The quadrupole polarizability of a state bound exactly at threshold, in three dimensions

One particle moves in the 3D continuum with H = −½∇² + V and V = (276r² − 36)/(1 + r²)². The positive function ψ = (1 + r²)⁻¹² solves Hψ = Eψ with E = 0, and so is the ground state. For W = r² P₂(cos θ), bound α = 2⟨Wψ|(H − E)⁻¹|Wψ⟩/⟨ψ|ψ⟩ from both sides, using only averages in ψ. Bounds are rounded outwards. Widths are taken from the printed bounds; other table entries, intermediate steps and diagnostics use unrounded values.

As an exception, percentages come from the printed numbers.

The density ψ² has ⟨r²⟩ = 3/43, ⟨r⁴⟩ = 15/1763 and ⟨r⁶⟩ = 35/22919. With u = rψ′/ψ, ⟨u²r²⟩ = 126/215, ⟨u²r⁴⟩ = 1134/8815 and ⟨u²r⁶⟩ = 4158/114595, and by parts ⟨2urᵏ⟩ = −(k + 3)⟨rᵏ⟩. The angular factor Y = P₂(cos θ) has mean square 1/5, and −r²∇²Y = 6Y.

For a trial response Fψ, the energy above E is ½⟨|∇F|²⟩, so Hylleraas's principle reads α ≥ ⟨4FW − |∇F|²⟩. With F = f(r)Y this is (1/5)⟨4fr² − f′² − 6f²/r²⟩. The best multiple of r² gives Kirkwood's α ≥ (1/5)×(30/1763)²/(30/43) = 6/72283 ≈ 8.300×10⁻⁵. Adding r⁴ gives the matrix [30/43, 210/1763; 210/1763, 770/22919] and source v = (30/1763, 70/22919), so f = 2r²/89 + r⁴/89 and α ≥ (1/5)×(850/2039791) = 170/2039791 ≈ 8.3341×10⁻⁵.

From above, take any flow J that carries the induced charge, −∇·(ψ²J) = 2ψ²W. Then ⟨4FW − |∇F|²⟩ = ⟨|J|² − |J − ∇F|²⟩, so α ≤ ⟨|J|²⟩ (Thomson's principle), with no need for a gap. For J = aY r̂ + br∇Y, any a(r) fixes 6b = 2r³ + ra′ + (2 + 2u)a, and α ≤ (1/5)⟨a² + 6b²⟩. A purely angular flow gives α ≤ (2/15)⟨r⁶⟩ = 14/68757 ≈ 0.0002037. For a = cr, the bound is (1/30)[140/22919 − 2×(120/1763)c + Bc²], with B = 4×(126/215) − 15×(3/43) = 279/215. At c = 200/3813 it is α ≤ 7394/87390147 ≈ 8.461×10⁻⁵. Two terms have B = [279/215, 1911/8815; 1911/8815, 6307/114595] and the source 4v, so a = 4r/89 + 4r³/89 and α ≤ 170/2039791 ≈ 8.3342×10⁻⁵.

With n terms on each side (powers 2, 4, 6, 8, … in f, and one lower in a):
n | ms | α ≥ | α ≤ | width/α
1 | 0.8 | 0.0000830 | 0.0000847 | 2.0%
2 | 1 | 170/2039791 | 170/2039791 | 0

The bounds meet, so J = ∇F and α is exact. Kirkwood's value, 6/72283, is 0.40% too low. The continuum starts at E itself, so no bound that divides by a gap applies.